46 particles with the Coulomb repulsion 1/r in a periodic 2D cell

46 identical classical particles lie in a periodic cell of area 46, which is a 1 : √2 rectangle. They and their images interact by v(r) = 1/r, in a uniform neutralizing background. Enclose e₀, the least value of the energy per particle e.

Bounds, including those on the frustration, are rounded outwards (lower ones down, upper ones up) after allowing for numerical error, which can move even a round value. Gaps come from the printed bounds.

The edges are 5.703, 8.066, and the wave exp(2πik·x) with indices (n₁ n₂) has k² = q/65.054, where q = 2n₁² + n₂². Take Ewald's split v = s + w with s = erfc(√π r)/r, and let a hat denote the Fourier transform. Then e = b + ½ Σ s(r) + ½ Σ m ŵ(k). The first sum is over a particle's partners and images, averaged over particles, and the second over k ≠ 0, with m = |Σ exp(2πik·x)|²/2116. The constant is b = [−ŝ(0) − w(0)]/2 = −2. Both sums are nonnegative, so e₀ ≥ −2.0001.

A Bravais lattice fits if its reciprocal basis has integer indices with determinant ±46. The best found are:
basis | q | first three r (partners) | ½ Σ s | ½ Σ m ŵ | e, at most
(2 8) (6 1) | 72, 73 | 1.052 (2), 1.059 (2), 1.116 (2) | 0.02006 | 0.02006 | −1.95988
(1 8) (6 2) | 66, 76 | 1.007 (2), 1.081 (2), 1.15 (2) | 0.02118 | 0.02118 | −1.95764
(3 −7) (4 6) | 67, 68 | 1.015 (2), 1.022 (2), 1.234 (2) | 0.022601 | 0.022601 | −1.95479
(5 4) (4 −6) | 66, 68 | 1.007 (2), 1.022 (2), 1.252 (2) | 0.02305 | 0.02305 | −1.95390
None of 304 numerical descents beats the first.

Following Delsarte and Yudin, move a function g(x) = Σ g_k cos(2πk·x)/46 from the first sum to the second. Both stay nonnegative if g lies below s summed over images and g_k ≥ −ŵ(k), and the bound rises by [g₀ − g(0)]/2. Linear programs find g, and Taylor bounds on boxes prove the inequality. Gaps are relative to the 0.0401 between b and the upper bound. Unused waves have g_k = 0, so their ½ Σ m ŵ is dropped, which is listed for the best trial on the same scale. The relaxed (dual) optimum can give an unused wave an impossible m ≤ −0.002, and the first with k² < 5.5 is named.
q up to | waves | lower bound | gap | dropped | violated | seconds
19 | 46 | −1.9975 | 94% | 50% | m(3 2) = −0.51 | 0.2
43 | 96 | −1.9848 | 62% | 50% | m(2 6) = −0.51 | 0.5
72 | 160 | −1.9807 | 52% | 30% | m(6 4) = −0.022 | 0.8
144 | 320 | −1.96061 | 1.8% | under 0.1% | m(1 12) = −0.054 | 1.4 (second of two passes)
216 | 484 | −1.96013 | 0.62% | under 0.1% | m(5 13) = −0.044 | 3.3
326 | 728 | −1.96011 | 0.57% | under 0.1% | m(6 16) = −0.0043 | 7.3
So −1.96011 ≤ e₀ ≤ −1.95988.

Some waves of the best certificate, with m averaged over those related by symmetry (uncertified; 0 means zero within the solvers' tolerance):
indices | number | q | k | ŵ | ŵ + g_k | m, relaxed | m, trial
(0 1) | 2 | 1 | 0.124 | 6.10 | 6.14 | 0 | 0
(1 0) | 2 | 2 | 0.175 | 3.77 | 3.80 | 0 | 0
(1 1) | 4 | 3 | 0.215 | 2.75 | 2.78 | 0 | 0
(5 3) | 4 | 59 | 0.952 | 0.0178 | 0.0036 | 0 | 0
(0 8) | 2 | 64 | 0.992 | 0.0130 | 0.00062 | 0 | 0
(1 8) | 4 | 66 | 1.007 | 0.0115 | 0.00032 | 0 | 0
(5 4) | 4 | 66 | 1.007 | 0.0115 | 0.00038 | 0 | 0
(3 7) | 4 | 67 | 1.015 | 0.0108 | 0.00013 | 0 | 0
(4 6) | 4 | 68 | 1.022 | 0.0102 | 0 | 0.089 | 0
(2 8) | 4 | 72 | 1.052 | 0.00795 | 0 | 0.38 | 0.50
(6 0) | 2 | 72 | 1.052 | 0.00795 | 0 | 0.029 | 0
(6 1) | 4 | 73 | 1.059 | 0.00748 | 0 | 0.25 | 0.50
(5 5) | 4 | 75 | 1.074 | 0.00663 | 0 | 0.12 | 0
(6 2) | 4 | 76 | 1.081 | 0.00624 | 0 | 0.17 | 0
(0 9) | 2 | 81 | 1.116 | 0.00462 | 0 | 0.073 | 0
(4 7) | 4 | 81 | 1.116 | 0.00462 | 0 | 0.30 | 0.50
(6 3) | 4 | 81 | 1.116 | 0.00462 | 0 | 0.031 | 0
(3 8) | 4 | 82 | 1.123 | 0.00435 | 0 | 0.072 | 0
(1 9) | 4 | 83 | 1.130 | 0.00410 | 0 | 0.040 | 0
(5 6) | 4 | 86 | 1.150 | 0.00344 | 0.00025 | 0 | 0
Over all waves, and from unrounded values, the trial's ½ Σ (ŵ + g_k) m is under 1% of the gap, and its pairs' s − g is the rest.

The infinite triangular crystal has e = −1.960516. This cell provably frustrates it, by between 0.00040 and 0.00064 per particle.